Zero-range trimers of one atom each of ⁸⁸Sr, ⁴¹K and ⁶Li

One atom each of ⁸⁸Sr, ⁴¹K and ⁶Li are at rest in the continuum, with orbital angular momentum L = 0. Units are such that ħ²/2m = 3/44, 6/41 and 1. The ⁸⁸Sr–⁶Li and ⁴¹K–⁶Li pairs alone have zero-range s-wave forces, which act only while the third particle's wave number q is below Λ = 1. The scattering length is a₁ = −20, −100, −1000, ∞, 1000, 100 or 40 for the first, with a₂ = −300. Enclose the trimers' energies E = −B.

Bounds and ranges are rounded outwards (lower ends down, upper ends up), with λ and each entry of Schur's maximum rounded up. Percentage excesses come from the printed bounds.

Counting levels. Below the dimer threshold, the number of levels under −B equals the number of eigenvalues above 1 of the Skorniakov–Ter-Martirosian kernel K(q, q′) on 0 < q < Λ (Birman–Schwinger). With k = ħ²/2m, a pair ij and its spectator l have kinetic energy κp² + νq², where κ = kᵢ + kⱼ and ν = kₗ + kᵢkⱼ/κ, and d(q) is the pair's inverse scattering amplitude. Passing a particle k from a pair κ to a pair κ′ contributes w/(π sin φ) times the Legendre function Q₀(z) = artanh(1/z), where sin φ = k/√(κκ′) and w counts the exchanges:
⁸⁸Sr–⁶Li has κ = 47/44 and ν ≈ 0.2102, so d₁(q) = √(0.1968q² + (44/47)B) − 1/a₁;
⁴¹K–⁶Li has κ = 47/41 and ν ≈ 0.1958, so d₂(q) = √(0.1708q² + (41/47)B) − 1/a₂;
w = 1 and sin φ ≈ 0.9037 give K₁₂ ≈ 0.3522 Q₀[((47/41)q² + (47/44)q′² + B)/(2qq′)]/√(d₁(q) d₂(q′)).
K is symmetric, and its other blocks vanish. These decimals are rounded, and everything is calculated from the unrounded κ, ν and sin φ.

Scale invariance. At B = 1/a = 0 and without the cut-off, each block multiplies q^(is − 1/2) by 2w sinh(φs)/[s sin 2φ cosh(πs/2)], with q measured in units of √κ. At s = 0 these form the matrix [0, 2.9160; 2.9160, 0], whose top eigenvalue is at most λ = 2.916. It falls to 1 at s₀ ∈ [1.33932, 1.33933], so when every a is infinite there is an Efimov tower, with energy ratios tending to exp(2π/s₀) ≈ 109.0. Since Q₀ is positive and falls as B grows, Schur's test rules out levels below −B if d(q) ≥ λq√(ν/κ) for all q < Λ. Take a₁ = 40, where the threshold is at B ≈ 0.0006676. The worst q is Λ, so B ≤ max of κ(λΛ√(ν/κ) + 1/a)² − νΛ², that is of 1.65 and 1.47.

Sharper tests. A trace of K² or K⁴ below 1 also excludes levels. For two-sided bounds, K is interpolated at n Gauss points on each of about 7 panels (more at shallower depths). Analyticity bounds the error in the Hilbert–Schmidt norm by a δ ∝ 3⁻ⁿ, and no eigenvalue moves by more. For the lowest level:
test | B ≥ | B ≤ | its excess over the best lower bound | time
Schur's test | – | 1.65 | 4431% | <0.01 s
tr K² < 1 | – | 0.0877 | 141% | 0.06 s
tr K⁴ < 1 | – | 0.0577 | 58% | 0.06 s
n = 7, δ ≈ 0.12 | 0.022 | 0.059 | 62% | 0.1 s
n = 10, δ ≈ 0.0046 | 0.0357 | 0.0371 | 1.9% | 0.1 s
n = 14, δ ≈ 5.7×10⁻⁵ | 0.036407 | 0.036423 | 0.022% | 0.1 s
n = 19, δ ≈ 2.3×10⁻⁷ | 0.03641508 | 0.03641521 | 0.00036% | 0.2 s
At that level K's largest eigenvalues in size are about 1.000, −1.000, 0.218, −0.218 and 0.061; all but the 1 are slack in the traces. As the depth below threshold shrinks, the three highest eigenvalues rise (uncertified; the trace runs over all, unrounded):
depth | first | second | third | tr K²
4 | 0.0235 | 0.00013 | 1.1×10⁻⁶ | 0.001107
0.4 | 0.2655 | 0.0186 | 0.00189 | 0.1417
0.04 | 0.9618 | 0.2024 | 0.0554 | 1.939
0.004 | 1.668 | 0.5827 | 0.2276 | 6.371
0.0004 | 2.169 | 0.9749 | 0.4409 | 11.83
4×10⁻⁶ | 2.594 | 1.303 | 0.6207 | 17.91
4×10⁻⁸ | 2.657 | 1.345 | 0.6426 | 18.87

The spectrum, with n = 19 (14 for the last column) and up to five levels. Depths are measured from the threshold.
a₁ | threshold B | depths of the levels | any other is shallower than
−20 | 0 | [0.02343, 0.02344] | 2×10⁻¹⁰
−100 | 0 | [0.02986, 0.02987]; [7.324×10⁻⁵, 7.326×10⁻⁵] | 2×10⁻¹⁰
−1000 | 0 | [0.03146, 0.03147]; [0.0001973, 0.0001974] | 2×10⁻¹⁰
∞ | 0 | [0.03164, 0.03165]; [0.0002150, 0.0002151] | 2×10⁻¹⁰
1000 | 1.068×10⁻⁶ | [0.03182, 0.03183]; [0.0002326, 0.0002327]; [3.854×10⁻⁷, 3.855×10⁻⁷] | 2×10⁻¹⁰
100 | 0.0001068 | [0.03339, 0.03340]; [0.0003369, 0.0003370] | 1×10⁻⁸
40 | 0.0006676 | [0.03574, 0.03575]; [0.0003343, 0.0003344] | 7×10⁻⁸
At a₁ = −20, −100 and −1000 the trimer is Borromean, as no pair binds.